Casimir bounds for a Heisenberg magnet on a graph of seven sites and eleven bonds

Site i has spin sᵢ and spin vector Sᵢ (ħ = 1). Enclose the lowest eigenvalue E₀ of
  (a) H = S₁·S₂ + 2S₁·S₃ + 2S₂·S₃ + 2S₂·S₄ + S₃·S₄ + S₃·S₅ + S₃·S₆ + S₄·S₆ + S₄·S₇ + 2S₅·S₆ + S₆·S₇, with all spins 1/2
  (b) H = S₁·S₂ + S₁·S₃ + 3S₂·S₃ + 5S₂·S₄ + 3S₃·S₄ + 3S₃·S₅ + S₃·S₆ + 3S₄·S₆ + 3S₄·S₇ + 3S₅·S₆ + S₆·S₇, with all spins 1/2

Bounds are rounded outwards (lower ones down, upper ones up). Percentages come from the rounded numbers as printed.

(a) Giving each term its own lowest eigenvalue, E₀ ≥ −45/4. Larger blocks can do better, and the addition of angular momenta solves some of them.

If the spins of two groups of sites add up to p ≥ q, the scalar product of their spin vectors is at least −q(p + 1). Allowing stars (a site with some of its neighbours), write H as the sum of the left sides in
  S₁·S₃ ≥ −(1/2)·(3/2) = −3/4
  S₅·S₆ ≥ −3/4
  S₂·(S₁ + S₃ + S₄) ≥ −(1/2)·(5/2) = −5/4
  S₃·(S₁ + S₂ + S₄ + S₅ + S₆) ≥ −(1/2)·(7/2) = −7/4
  S₄·(S₂ + S₇) ≥ −(1/2)·2 = −1
  S₆·(S₄ + S₅ + S₇) ≥ −5/4
The shared terms add up: 1 + 1 = 2 for S₁·S₃, S₅·S₆, S₂·S₃, S₂·S₄. So E₀ ≥ −27/4 = −6.75.

Over all pairs of a group with total spin S, Σ Sᵢ·Sⱼ = [S(S+1) − Σ sᵢ(sᵢ+1)]/2. Allowing fully connected groups, write H as the sum of the left sides in
  S₁·S₃ ≥ −3/4
  S₄·(S₂ + S₇) ≥ −1
  S₆·(S₄ + S₅ + S₇) ≥ −5/4
  S₁·S₂ + S₁·S₃ + S₂·S₃ ≥ (3/4 − 3·(3/4))/2 = −3/4
  S₂·S₃ + S₂·S₄ + S₃·S₄ ≥ −3/4
  S₃·S₅ + S₃·S₆ + S₅·S₆ ≥ −3/4
Here 1 + 1 = 2 for S₁·S₃, S₂·S₄, S₅·S₆, S₂·S₃. So E₀ ≥ −21/4 = −5.25. Allowing bipartite blocks (two groups with every bond between them) gains nothing.

For an upper bound, take 3a − b − c, where a = (1,3)(2,4)(5,6), b = (1,3)(2,4)(6,7), c = (1,3)(4,7)(5,6) are products of singlets (↑↓ − ↓↑)/√2, with the free spin up. Between two of them, Sᵢ·Sⱼ is −3/4 or 3/4 times the overlap if their bonds link i to j in an odd or even number of steps, and otherwise 0. So
  ⟨a|H|a⟩ = (3/4)(−2 − 2 − 2) = −9/2
  ⟨a|b⟩ = −1/2, ⟨a|H|b⟩ = (−3/8)(−2 − 2 − 2 − 1) = 21/8
  ⟨a|c⟩ = −1/2, ⟨a|H|c⟩ = (−3/8)(−2 − 2 − 1 − 2) = 21/8
  ⟨b|H|b⟩ = (3/4)(−2 − 2 − 1) = −15/4
  ⟨b|c⟩ = 1/4, ⟨b|H|c⟩ = (3/16)(−2 − 2 + 1 − 1 − 2 − 1) = −21/16
  ⟨c|H|c⟩ = (3/4)(−2 − 1 − 2) = −15/4
and ⟨H⟩ = [9·(−9/2) − 6·(21/8) − 6·(21/8) − 15/4 + 2·(−21/16) − 15/4]/[9 − 6·(−1/2) − 6·(−1/2) + 1 + 2·(1/4) + 1] = −657/140 ≤ −4.6928.

Hence −5.25 ≤ E₀ ≤ −4.6928, a gap of 12% of the trial energy's depth below the spectrum's mean (at 0). Numerically (uncertified) E₀ ≈ −4.7348, so the lower bound has 92% of the slack.

(b) Term by term, E₀ ≥ −81/4.

Allowing stars, write H as the sum of the left sides in
  S₂·(S₃ + S₄) ≥ −1
  S₂·(S₁ + S₃ + S₄) ≥ −5/4
  S₃·(S₁ + S₂ + S₄ + S₅ + S₆) ≥ −7/4
  S₄·(S₂ + S₇) ≥ −1
  2S₄·(S₂ + S₃ + S₆ + S₇) ≥ −2·(1/2)·3 = −3
  2S₅·(S₃ + S₆) ≥ −2·(1/2)·2 = −2
  S₆·(S₄ + S₅ + S₇) ≥ −5/4
Here 1 + 1 + 1 = 3 for S₂·S₃; 1 + 1 + 1 + 2 = 5 for S₂·S₄; 1 + 2 = 3 for S₃·S₄, S₃·S₅, S₄·S₇; 2 + 1 = 3 for S₄·S₆, S₅·S₆. So E₀ ≥ −45/4 = −11.25.

Allowing fully connected groups, write H as the sum of the left sides in
  (1/3)S₂·(S₁ + S₄) ≥ −(1/3)·(1/2)·2 = −1/3
  (1/3)S₃·(S₁ + S₅) ≥ −1/3
  (1/3)S₄·(S₂ + S₇) ≥ −1/3
  (4/3)S₄·(S₂ + S₆ + S₇) ≥ −(4/3)·(1/2)·(5/2) = −5/3
  (2/3)S₄·(S₂ + S₃ + S₆ + S₇) ≥ −(2/3)·(1/2)·3 = −1
  (5/3)S₅·(S₃ + S₆) ≥ −(5/3)·(1/2)·2 = −5/3
  (1/3)S₆·(S₄ + S₅ + S₇) ≥ −(1/3)·(1/2)·(5/2) = −5/12
  (2/3)[S₁·S₂ + S₁·S₃ + S₂·S₃] ≥ (2/3)(3/4 − 3·(3/4))/2 = −1/2
  (7/3)[S₂·S₃ + S₂·S₄ + S₃·S₄] ≥ (7/3)(3/4 − 3·(3/4))/2 = −7/4
  S₃·S₅ + S₃·S₆ + S₅·S₆ ≥ −3/4
  (2/3)[S₄·S₆ + S₄·S₇ + S₆·S₇] ≥ −1/2
Here 1/3 + 2/3 = 1 for S₁·S₂, S₁·S₃, S₆·S₇; 1/3 + 1/3 + 4/3 + 2/3 + 7/3 = 5 for S₂·S₄; 1/3 + 5/3 + 1 = 3 for S₃·S₅; 1/3 + 4/3 + 2/3 + 2/3 = 3 for S₄·S₇; 4/3 + 2/3 + 1/3 + 2/3 = 3 for S₄·S₆; 2/3 + 7/3 = 3 for S₃·S₄, S₂·S₃; 5/3 + 1/3 + 1 = 3 for S₅·S₆. So E₀ ≥ −37/4 = −9.25. Allowing bipartite blocks gains nothing.

For an upper bound, take 4a + 2b − 2c − d, where a = (1,3)(2,4)(5,6), b = (1,2)(3,5)(4,6), c = (1,3)(4,7)(5,6), d = (1,6)(2,5)(3,4). So
  ⟨a|H|a⟩ = (3/4)(−1 − 5 − 3) = −27/4
  ⟨a|b⟩ = 1/4, ⟨a|H|b⟩ = (3/16)(−1 − 1 + 3 − 5 − 3 − 3 + 1 − 3 − 3) = −45/16
  ⟨a|c⟩ = −1/2, ⟨a|H|c⟩ = (−3/8)(−1 − 5 − 3 − 3) = 9/2
  ⟨a|d⟩ = −1/4, ⟨a|H|d⟩ = (−3/16)(−1 − 1 + 3 − 5 − 3 − 3 + 1 − 3 − 3) = 45/16
  ⟨b|H|b⟩ = (3/4)(−1 − 3 − 3) = −21/4
  ⟨b|c⟩ = −1/8, ⟨b|H|c⟩ = (−3/32)(−1 − 1 + 3 − 5 − 3 − 3 + 1 − 3 − 3 − 3 + 1) = 51/32
  ⟨b|d⟩ = −1/4, ⟨b|H|d⟩ = (−3/16)(−1 − 1 + 3 − 5 − 3 − 3 + 1 − 3 − 3) = 45/16
  ⟨c|H|c⟩ = (3/4)(−1 − 3 − 3) = −21/4
  ⟨c|d⟩ = 1/8, ⟨c|H|d⟩ = (3/32)(−1 − 1 + 3 − 5 − 3 − 3 + 1 − 3 − 3 − 3 + 1) = −51/32
  ⟨d|H|d⟩ = (3/4)(−3) = −9/4
and ⟨H⟩ = [16·(−27/4) + 16·(−45/16) − 16·(9/2) − 8·(45/16) + 4·(−21/4) − 8·(51/32) − 4·(45/16) + 4·(−21/4) + 4·(−51/32) − 9/4]/[16 + 16·(1/4) − 16·(−1/2) − 8·(−1/4) + 4 − 8·(−1/8) − 4·(−1/4) + 4 + 4·(1/8) + 1] = −2577/332 ≤ −7.7620.

Hence −9.25 ≤ E₀ ≤ −7.7620, a gap of 19% of the trial energy's depth below the spectrum's mean (at 0). Numerically E₀ ≈ −7.9752, so the lower bound has 86% of the slack.